The lowest band of a two-dimensional electron in a reversing magnetic field

H = −∂²/∂x² + (−i∂/∂y − A(x))² + V(x) acts in the continuum plane. The field B = A′ is 1 for x < 0, −0.5 for 0 < x < 1.5 and 1 for x > 1.5, and A(0) = 0. V is 0.5 for 0 < x < 1.5, and otherwise 0. Enclose E, the bottom of the spectrum.

Bounds are rounded outwards (lower ones down, upper ones up), and the least values of G and the parabolas' minima are rounded down. Gaps come from the printed numbers.

Here A = x, −½x and x − 2.25 in turn. For ψ = e^(iky)f(x), the potential for f is (A − k)² + V, with lowest level E(k). The commutator of the two velocities gives H ≥ B + V ≥ 0. Keeping some kinetic energy, H ≥ −0.5775∂²/∂x² + 0.65B + V, a potential with steps 0.65, 0.175 and 0.65 whose spectrum starts above 0.510.

From above, take f = 35 + 4x − 4x² on −2.5 < x < 3.5, and 0 elsewhere.
x | ∫f² | ∫f′² | ∫Af² | ∫A²f²
−2.5 to 0 | 2875/2 | 1720/3 | −25625/24 | 199375/168
0 to 1.5 | 18393/10 | 24 | −53631/80 | 366759/1120
1.5 to 3.5 | 4352/5 | 1664/3 | −2368/15 | 18512/105
The best k is ⟨A⟩ ≈ −0.4572, with energy 0.2778 + 0.4076 − 0.2090 + 0.2218 (the last from V), so E ≤ 0.699.

At k = −0.4, for any continuous F, expanding ∫(f′ + Ff)² ≥ 0 bounds E(k) by the least of G = F′ − F² + (A + 0.4)² + V.
x | F | G | least
below −1 | 0.12 + 0.9x | 1.0456 + 0.584x + 0.19x² | 0.596
−1 to −0.75 | 0.06 + 0.84x | 0.9964 + 0.6992x + 0.2944x² | 0.591
−0.75 to −0.5 | 0.03 + 0.8x | 0.9591 + 0.752x + 0.36x² | 0.597
−0.5 to −0.25 | −0.01 + 0.72x | 0.8799 + 0.8144x + 0.4816x² | 0.593
−0.25 to 0 | −0.04 + 0.6x | 0.7584 + 0.848x + 0.64x² | 0.586
0 to 0.25 | −0.04 | 0.6584 − 0.4x + 0.25x² | 0.574
0.25 to 0.5 | −0.05 + 0.04x | 0.6975 − 0.396x + 0.2484x² | 0.561
0.5 to 0.75 | −0.07 + 0.08x | 0.7351 − 0.3888x + 0.2436x² | 0.580
0.75 to 1 | −0.07 + 0.08x | 0.7351 − 0.3888x + 0.2436x² | 0.579
1 to 1.25 | −0.07 + 0.08x | 0.7351 − 0.3888x + 0.2436x² | 0.589
1.25 to 1.5 | −0.02 + 0.04x | 0.6996 − 0.3984x + 0.2484x² | 0.589
1.5 to 1.75 | −0.86 + 0.6x | 3.2829 − 2.668x + 0.64x² | 0.573
1.75 to 2 | −1 + 0.68x | 3.1025 − 2.34x + 0.5376x² | 0.572
2 to 2.25 | −1.08 + 0.72x | 2.9761 − 2.1448x + 0.4816x² | 0.588
2.25 to 2.5 | −1.08 + 0.72x | 2.9761 − 2.1448x + 0.4816x² | 0.588
above 2.5 | −1.53 + 0.9x | 1.9816 − 0.946x + 0.19x² | 0.804
So E(−0.4) ≥ 0.561, against an uncertified estimate of 0.629.

Outside −3.25 ≤ k ≤ 2.5, |A − k| ≥ 2.5 for 0 ≤ x ≤ 1.5. Any zero of A − k then has 2.5 magnetic lengths of uniform field on each side. Cut out with Neumann ends, that oscillator starts above 0.98|B|, and the potential is higher everywhere else, so E(k) ≥ 0.98. In between, E(k) − k² is a minimum of functions linear in k, so it's concave and lies above its chords. Fine step potentials bound E(k) at each node:
k | E(k) ≥ | parabola below E back to the last node (rounded) | its minimum
−3.25 | 0.999 | – | –
−2.4 | 0.999 | k² + 5.6500k + 8.7990 | 0.818 at −2.83
−1.6 | 0.980 | k² + 3.9763k + 4.7820 | 0.829 at −1.99
−1 | 0.824 | k² + 2.3400k + 2.1640 | 0.795 at −1.17
−0.7 | 0.691 | k² + 1.2567k + 1.0807 | 0.691 at −0.7
−0.4 | 0.628 | k² + 0.8900k + 0.8240 | 0.625 at −0.45
−0.3 | 0.631 | k² + 0.7300k + 0.7600 | 0.626 at −0.37
0 | 0.711 | k² + 0.5667k + 0.7110 | 0.630 at −0.28
0.5 | 0.920 | k² − 0.0820k + 0.7110 | 0.709 at 0.04
1.2 | 0.995 | k² − 1.5929k + 1.4664 | 0.832 at 0.80
1.8 | 0.999 | k² − 2.99333k + 3.14700 | 0.906 at 1.50
2.5 | 0.999 | k² − 4.3000k + 5.4990 | 0.876 at 2.15
The weakest stretch, −0.7 to −0.4, gives E ≥ 0.625.

Finite elements at k = −0.375 give E ≤ 0.628332. Adding nodes where the bound is weakest, with each E(k) bounded to five places:
nodes | weakest k | lower | gap/max abs(B) | seconds
2 | −0.38 | −7.3 | 7.9 | 0.9
4 | 1.19 | −0.8 | 1.4 | 1
7 | 0.48 | 0.47 | 0.16 | 2
11 | −0.30 | 0.6193 | 0.0090 | 4
16 | −0.38 | 0.628284 | 4.8e-5 | 5
With 16 nodes, the parabolas stay above the unrounded upper bound outside [−0.4, −0.36], so any minimizing k lies there.

At k = −0.375, ⟨x⟩ ≈ 0.75, ⟨(A − k)²⟩ ≈ 0.178 and E″ ≈ 1.3, and the regions hold 0.2783, 0.4434 and 0.2783 of the state (uncertified). The band dips at least 0.371 below the bulk Landau level 1.